He₂³⁺ at a bond length of 8, lowest πg state: finding a lower bound with a short, complete proof

An electron moves around two fixed nuclei on the z axis: A, of charge 2, at z = −4, and B, of charge 2, at z = 4. Its distances are a from A and b from B. E is the lowest level with angular momentum 1 about the z axis that is odd in z. In atomic units, without the constant Coulomb energy between A and B,
  H = −∇²/2 + V, with V = −2/a − 2/b.
A large variational calculation gives a computed E, which guides the searches but is not used in the proofs. The task is to prove a lower bound without a basis set, and to find an upper bound.

The configurations are |a − b| ≤ 8 ≤ a + b. Let c = (a² + b² − 64)/(2ab), the cosine of the angle between the directions to A and B. Also z = (a² − b²)/16. The lowest state is unique and has no nodes beyond those that its symmetry forces, so it is χ times a function of a and b that is symmetric in a and b, where χ = (x + iy)z. As ∇²χ = 0, ∇²(χf) = χΔf, where Δf = ∇²f + 2∇χ·∇f/χ. Then
  |∇a|² = 1, |∇b|² = 1, ∇a·∇b = c, Δa = 8/(az) + 6/a, Δb = 6/b − 8/(bz).

The local energy of φ = χ exp(−S) is
  W = Hφ/φ = V + ΔS/2 − |∇S|²/2.
For any state ψ of this form, integration by parts gives ⟨ψ|H − W|ψ⟩ = ∫|∇ψ − ψ∇φ/φ|²/2 ≥ 0, so E ≥ inf W (Barta's inequality). Here S must be finite inside the region. It may have cusps, but no kink across a surface, which would add a delta function to W. To be checked by hand, the proof must be short, so allow at most 30 terms in the numerator of W minus a constant, as one fraction in a and b. Limits are for ε → 0⁺. Proved bounds are rounded outwards, the window comes from the printed bounds, and its percentage is rounded up.

A beam search adds simple terms to S one at a time, within that limit, with constants sized from the variational calculation. At each step it keeps up to three forms of S, judged by their gap to the computed E and the length of the numerator, and in all it tries about 20. The steps below retrace the start of the winning form, and show in hindsight that all but the last fall short of the final bound. Each new term is compared with others that are picked afterwards, from those that do clearly worse, or from the best few of those that are too long for the search.

Start with S = α(a + b), for which
  W = 4α/(az) − 4α/(bz) + (3α − 2)/a + (3α − 2)/b − α² − α²c.
A search over simple configurations finds a few that bound inf W from above.
  At a = 8 + ε, b = ε (at B), εW tends to C₁ = 2α − 2, which must not be negative.
  At a = 1/ε + 8, b = 1/ε (far away, on the axis, on the side of B), W tends to W₁ = −2α².
So inf W ≤ W₁ + 2C₁ = −2α² + 4α − 4 = −2 − 2(α − 1)². Whatever the coefficients, that is at most −2.

Some candidates for a term βf, with all the coefficients optimized (computed):
  f | terms in the numerator | best β | inf W
  a²/(10 + a) + b²/(10 + b) | 58 | −1.6 | −0.83
  (a − b)² | 16 | −0.026 | −0.81
  ln(5 + a) + ln(5 + b) | 30 | 9.0 | −0.84
  ln(20 + ab) | 28 | 2.9 | −0.87
  ab/(a + b) | 22 | 0.91 | −0.83
The winning form has f = (a − b)², for which Δf = 16a/(bz) − 16b/(az) + 28 − 12a/b − 12b/a − 4c, so that S = α(a + b) + β(a − b)².
The winning form has one more term, ln(a + b), which raises inf W to about −0.758 (computed). But no short proof is found beyond this step, so stop here.
This step's optimum has α ≈ 0.635 and β ≈ −0.0256. To leave room to round the coefficients, aim for E ≥ −0.82. No short proof of that is found, nor of E ≥ −0.83, so settle for E ≥ −0.87.

Round the coefficients to fractions one at a time, optimizing the rest again. Repeat with larger denominators, and keep the shortest proof found. With S = 5(a + b)/8 − (a − b)²/40,
  ∂S/∂a = 5/8 − (a − b)/20
  ∂S/∂b = 5/8 + (a − b)/20
  ΔS = 5/(az) − 5/(bz) − 2a/(5bz) + 15/(4a) + 2b/(5az) + 15/(4b) − 7/10 + 3a/(10b) + 3b/(10a) + c/10
Multiply W + 0.87 by D = 3200ab(a + b), which is positive, one part at a time:
  D(V + 0.87) = −6400a² − 12800ab − 6400b² + 2784a²b + 2784ab²
  DΔS/2 = −128000 − 15360a − 15360b + 6000a² + 12000ab + 6000b² + 560a³ − 560a²b − 560ab² + 560b³
  D|∇S|²/2 = ab(25 − 2a + 2b)²(a + b) − (25 + 2a − 2b)(25 − 2a + 2b)(64 − a² − b²)(a + b) + ab(25 + 2a − 2b)²(a + b)
    = −40000a − 40000b + 881a³ + 1619a²b + 1619ab² + 881b³ − 4a⁵ + 12a⁴b − 8a³b² − 8a²b³ + 12ab⁴ − 4b⁵
  N = D(W + 0.87) = −128000 + 24640a + 24640b − 400a² − 800ab − 400b² − 321a³ + 605a²b + 605ab² − 321b³ + 4a⁵ − 12a⁴b + 8a³b² + 8a²b³ − 12ab⁴ + 4b⁵
Using the symmetry, put a = 4 + 4v + w and b = 4 − 4v + w, with 0 ≤ v ≤ 1 and w ≥ 0. Then
  N = 79872 + 63744w − 200704v² + 5216w² − 50176v²w + 568w³ + 131072v⁴ + 32768v⁴w
Rounding each coefficient down gives N ≥ 2Q, where
  Q = 39900 + 31850w − 100500v² + 2605w² − 25100v²w + 284w³ + 65500v⁴ + 16350v⁴w
    = 3450(3 − 4v²)² + 25100w(1 − v²) + 8850(1 − v²)² + 6750w + 2605w² + 284w³ + 1450v⁴ + 16350v⁴w
In the final forms, every term is a product of squares and of factors that are nonnegative in the allowed ranges, so W ≥ −0.87 everywhere, and E ≥ −0.87.

For an upper bound, try ψ = χP exp(−S), with S = α(a + b) and P a polynomial. With the parameters optimized (computed), a constant polynomial gives −0.684.
For one more term in it, eight candidates are tried. The best, and a few of those that do clearly worse, would give:
  a⁴ + b⁴: −0.737
  ab: −0.696
  (a − b)⁴: −0.740
  a³ + b³: −0.732
Keep (a − b)⁴.

Take S = 5(a + b)/8 and P = 1057 + (a − b)⁴. By the variational principle E ≤ ⟨WP² + |∇P|²/2⟩/⟨P²⟩, where ⟨X⟩ is the mean of X with weight |χ|² exp(−2S). Here
  W = V + ΔS/2 − |∇S|²/2 = 5/(2az) − 5/(2bz) − 1/(8a) − 1/(8b) − 25(1 + c)/64
  P² = 1117249 + 2114a⁴ − 8456a³b + 12684a²b² − 8456ab³ + 2114b⁴ + a⁸ − 8a⁷b + 28a⁶b² − 56a⁵b³ + 70a⁴b⁴ − 56a³b⁵ + 28a²b⁶ − 8ab⁷ + b⁸
  |∇P|²/2 = 8(8 + a − b)(8 − a + b)(a − b)⁶/(ab)
Put a = 4(λ + μ) and b = 4(λ − μ). The volume element times |χ|² is proportional to λ²μ²(1 − μ²)(λ² − 1)(λ² − μ²), with μ from −1 to 1 and λ from 1 to ∞. Every integrand is then a polynomial times exp(−kλ), and the integrals Aₙ of λⁿ exp(−kλ) obey Aₙ = A₀ + nAₙ₋₁/k.
With the exact means, ⟨P²⟩ ≈ 4105000 and ⟨WP² + |∇P|²/2⟩ ≈ −3035000, which proves E ≤ −0.739.

Together, −0.87 ≤ E ≤ −0.739, a window of 0.131. The continuum for this symmetry starts at 0, so the state is bound, and the window is at most 18% of its binding energy.